Entropy of the five-colouring problem on the honeycomb lattice with third neighbours

The infinite honeycomb lattice with third neighbours has sites A and B in each cell (x,y). The bonds are A–B, A–B(−1,0), A–B(0,−1), A–B(−1,−1), A–B(−1,1), A–B(1,−1) and their translates, where a bare letter means cell 0. Each site has one of the colours a, b, c, d, e, and δᵢⱼ is 1 for equal colours and 0 otherwise. The Boltzmann weight has a factor (1 − δᵢⱼ) for each bond. Z sums these weights on a box of N sites with free boundaries. Bound p = lim (ln Z)/N, the entropy per site.

Bounds are rounded outwards (lower ones down, upper ones up), and the gaps between them come from the printed numbers.

Give the states a, b, c, d, e independent probabilities (1/3, 0, 1/3, 0, 1/3) on A; (0, 1/2, 0, 1/2, 0) on B, which breaks no exclusion. No state has an entropy above p, so p ≥ 0.8958.

Order the sites by y, then x, then letter, and write the weight as a product of one factor W per site, which depends on that site and on a few earlier ones, its shield. Summing over the last site turns its W into a number R(shield), and so on backwards, so each site multiplies Z by between min R and max R. Moving a positive factor from some sites in one W to their translates in another leaves p unchanged, and can make R more even. Each site is numbered 0, and its shield 1, 2, … is the first k of its list, but always includes those before the semicolon, with which it interacts.
A: B(−1,0), B(1,−1), B(0,−1), B(−1,−1); A(1,−1), B(−2,0), B(2,−1), A(2,−1), A(−1,0)
B: A, A(1,−1); B(−1,0), B(2,−1), B(1,−1), B(0,−1), B(−2,0), A(2,−1), A(3,−1)
Shield states are listed up to permuting the colours. States that break an exclusion within the shield cannot occur, and are left out.

With nothing moved, only the sites that interact with site 0 matter.
A: W = (1 − δ₀₁)(1 − δ₀₂)(1 − δ₀₃)(1 − δ₀₄), so R(aaaa) = 4, R(aabc) = R(abac) = R(abbc) = R(abca) = R(abcb) = R(abcc) = 2, R(abcd) = 1, and otherwise R = 3.
B: W = (1 − δ₀₁)(1 − δ₀₂), so R(aa) = 4, R(ab) = 3.
Hence 1 × 3 ≤ e^(2p) ≤ 4 × 4, and 0.549 ≤ p ≤ 1.387.

At k = 3, move factors from 2,3 of A to 0,3 of B.
A: W = (1 − δ₀₁)(1 − δ₀₂)(1 − δ₀₃)(1 − δ₀₄) · (3/4)^δ₂₃, so R(aaab) = R(abba) = R(abbb) = 3×3/4 = 9/4, R(aabc) = R(abac) = R(abca) = R(abcb) = R(abcc) = 2, R(abbc) = 2×3/4 = 3/2, R(abcd) = 1, and otherwise R = 3.
B: With the exclusion already obeyed on 1–3, W = (1 − δ₀₁)(1 − δ₀₂) · (4/3)^δ₀₃, so R(aab) = 4/3 + 3 = 13/3, R(abb) = 3, R(abc) = 4/3 + 2 = 10/3.
Hence 1 × 3 ≤ e^(2p) ≤ 3 × 13/3, and 0.549 ≤ p ≤ 1.283.

Next, arbitrary moved factors are optimized for each side separately, the lower one by a local search. The upper bound is then the Markov entropy decomposition, which replaces the entropy per site by that of a site given its shield. Gaps are relative to Δ ≈ 1.02, the midpoint of the best bounds.
k | shield states | p ≥ | p ≤ | gap/Δ | time
2 | 17 | 0.549 | 1.387 | 82% | 0.2 s
3 | 18 | 0.905 | 1.283 | 37% | 0.3 s
4 | 25 | 0.905 | 1.283 | 37% | 0.3 s
5 | 47 | 0.939 | 1.129 | 19% | 0.4 s
6 | 166 | 0.939 | 1.112 | 17% | 2 s
7 | 748 | 0.939 | 1.075 | 13% | 34 s
8 | 2,174 | 0.953 | 1.075 | 12% | 2 s
9 | 5,641 | 0.970 | 1.064 | 9.2% | 9 s

Adding B(−1,0) for B at k = 3 divides the gap by 2.2, while adding B(2,−1) for B at k = 4 doesn't change it to the digits shown. The table's lower bounds first beat the product state's at k = 3. The Bethe approximation, 0.9794, is not excluded by the bounds. At k = 6, the upper bound is 1.387 with nothing moved, no better with one-site factors, 1.149 with pairs, 1.119 with triples and 1.112 with four-site factors, as with all factors.